Solvable potentials from below for a linear-plus-cubic potential on the line

(a) A particle on the line has H = −d²/dx² + V with V = |x|³/4 + |x|/2 (ħ²/2m = 1). E₀ < E₁ < … are its levels among odd states. Bound the first levels from below, each by its own solvable potential, and enclose the spacing E₁ − E₀.
(b) As in (a), with V = |x|³ + |x|/2.

Bounds are rounded outwards (lower ones down, upper ones up). Percentages and bounds on E₁ − E₀ come from the rounded numbers as printed.

(a) Writing ψ = xf(|x|) makes f a radial function in 3 dimensions, with ∇²f = f″ + 2f′/x and weight x². Below, x stands for |x|.

By the min–max principle, V ≥ V₀ + C everywhere puts each level at least C above the matching level of V₀. The best V₀ can differ for each n.

Level n = 0. The harmonic potential V₀ = 289x²/400 has levels eₙ = (17/20)(4n + 3). Since
  V − V₀ + 1/25 = x³/4 − 289x²/400 + x/2 + 1/25 = (x − 3/2)²(x/4 + 79/5200) + (4/325)(x − 11/16)² ≥ 0
min–max gives E₀ ≥ 51/20 − 1/25 = 251/100.

Level n = 1. The harmonic potential V₀ = 81x²/100 has levels eₙ = (9/10)(4n + 3). Since
  V − V₀ + 7/25 = x³/4 − 81x²/100 + x/2 + 7/25 = (x − 9/5)²(x/4 + 7/81) + 29x²/8100 + x/900 ≥ 0
min–max gives E₁ ≥ 63/10 − 7/25 = 301/50.

Level n = 2. The harmonic potential V₀ = x² has levels eₙ = 4n + 3. Since
  V − V₀ + 9/8 = x³/4 − x² + x/2 + 9/8 = (x − 7/3)²(x/4 + 11/120) + (3/40)(x − 26/9)² ≥ 0
min–max gives E₂ ≥ 11 − 9/8 = 79/8.

Upper bounds. The eigenvalues of H on any two-dimensional subspace, its Ritz values, lie above E₀ and E₁ in turn. Take φ = x^(3/2) e^(−5x/2) and the orthogonal χ = (x − 6/5)φ. Matrix elements are taken as (g, Hh) = ∫(g′h′ + Vgh). Averaging over the normalized φ², ⟨xⁿ⁺¹⟩/⟨xⁿ⟩ = (n + 6)/5, so ⟨1/x²⟩ = 5/4, ⟨1/x⟩ = 1, ⟨x⟩ = 6/5, ⟨x²⟩ = 42/25, ⟨x³⟩ = 336/125, ⟨x⁴⟩ = 3024/625 and ⟨x⁵⟩ = 6048/625. Then
  (φ, Hφ) = ⟨x³/4 + x/2 + 25/4 − 15/(2x) + 9/(4x²)⟩ = 84/125 + 3/5 + 25/4 − 15/2 + 45/16 = 5669/2000
  (φ, Hχ) = ⟨x⁴/4 − 3x³/10 + x²/2 + 113x/20 − 35/2 + 51/(4x) − 27/(10x²)⟩ = 756/625 − 504/625 + 21/25 + 339/50 − 35/2 + 51/4 − 27/8 = −509/5000
  (χ, Hχ) = ⟨x⁵/4 − 3x⁴/5 + 43x³/50 + 101x²/20 − 1339x/50 + 157/4 − 99/(5x) + 81/(25x²)⟩ = 1512/625 − 9072/3125 + 7224/3125 + 2121/250 − 4017/125 + 157/4 − 99/5 + 81/20 = 5237/3125
  ‖χ‖² = ⟨x² − 12x/5 + 36/25⟩ = 42/25 − 72/25 + 36/25 = 6/25
The Ritz values solve (E − 5669/2000)(E − 5237/750) = 259081/6000000, so E₀ ≤ 58903/12000 − √((24889/12000)² + 259081/6000000) < 2.83 and E₁ ≤ 58903/12000 + √((24889/12000)² + 259081/6000000) < 7.00.

So 2.51 ≤ E₀ ≤ 2.83 and 6.02 ≤ E₁ ≤ 7.00, which gives 3.19 ≤ E₁ − E₀ ≤ 4.49. Numerically (not certified) the levels are 2.603, 6.326 and 10.427, so the lower bounds 2.51, 6.02 and 9.87 miss by 2.5%, 8.2% and 15% of the first spacing.

(b) Level n = 0. The harmonic potential V₀ = 16x²/9 has levels eₙ = (4/3)(4n + 3). Since
  V − V₀ + 3/10 = x³ − 16x²/9 + x/2 + 3/10 = x(x − 1)² + (2/9)(x − 9/8)² + 3/160 ≥ 0
min–max gives E₀ ≥ 4 − 3/10 = 37/10.

Level n = 1. The harmonic potential V₀ = 9x²/4 has levels eₙ = (3/2)(4n + 3). Since
  V − V₀ + 1 = x³ − 9x²/4 + x/2 + 1 = (x − 4/3)²(x + 11/48) + (3/16)(x − 16/9)² ≥ 0
min–max gives E₁ ≥ 21/2 − 1 = 19/2.

Level n = 2. The harmonic potential V₀ = 25x²/9 has levels eₙ = (5/3)(4n + 3). Since
  V − V₀ + 19/8 = x³ − 25x²/9 + x/2 + 19/8 = x(x − 5/3)² + (5/9)(x − 41/20)² + 29/720 ≥ 0
min–max gives E₂ ≥ 55/3 − 19/8 = 383/24.

Upper bounds. Take φ = x² e^(−7x/2) and the orthogonal χ = (x − 1)φ. Averaging over the normalized φ², ⟨xⁿ⁺¹⟩/⟨xⁿ⟩ = (n + 7)/7, so ⟨1/x²⟩ = 49/30, ⟨1/x⟩ = 7/6, ⟨x⟩ = 1, ⟨x²⟩ = 8/7, ⟨x³⟩ = 72/49, ⟨x⁴⟩ = 720/343 and ⟨x⁵⟩ = 7920/2401. Then
  (φ, Hφ) = ⟨x³ + x/2 + 49/4 − 14/x + 4/x²⟩ = 72/49 + 1/2 + 49/4 − 49/3 + 98/15 = 4331/980
  (φ, Hχ) = ⟨x⁴ − x³ + x²/2 + 47x/4 − 119/4 + 20/x − 4/x²⟩ = 720/343 − 72/49 + 4/7 + 47/4 − 119/4 + 70/3 − 98/15 = 2/1715
  (χ, Hχ) = ⟨x⁵ − 2x⁴ + 3x³/2 + 45x²/4 − 45x + 225/4 − 26/x + 4/x²⟩ = 7920/2401 − 1440/343 + 108/49 + 90/7 − 45 + 225/4 − 91/3 + 98/15 = 77389/48020
  ‖χ‖² = ⟨x² − 2x + 1⟩ = 8/7 − 2 + 1 = 1/7
The Ritz values solve (E − 4331/980)(E − 77389/6860) = 4/420175, so E₀ ≤ 53853/6860 − √((5884/1715)² + 4/420175) < 4.42 and E₁ ≤ 53853/6860 + √((5884/1715)² + 4/420175) < 11.29.

So 3.70 ≤ E₀ ≤ 4.42 and 9.50 ≤ E₁ ≤ 11.29, which gives 5.08 ≤ E₁ − E₀ ≤ 7.59. Numerically (not certified) the levels are 3.929, 10.175 and 17.150, so the lower bounds 3.70, 9.50 and 15.95 miss by 3.7%, 11% and 19% of the first spacing.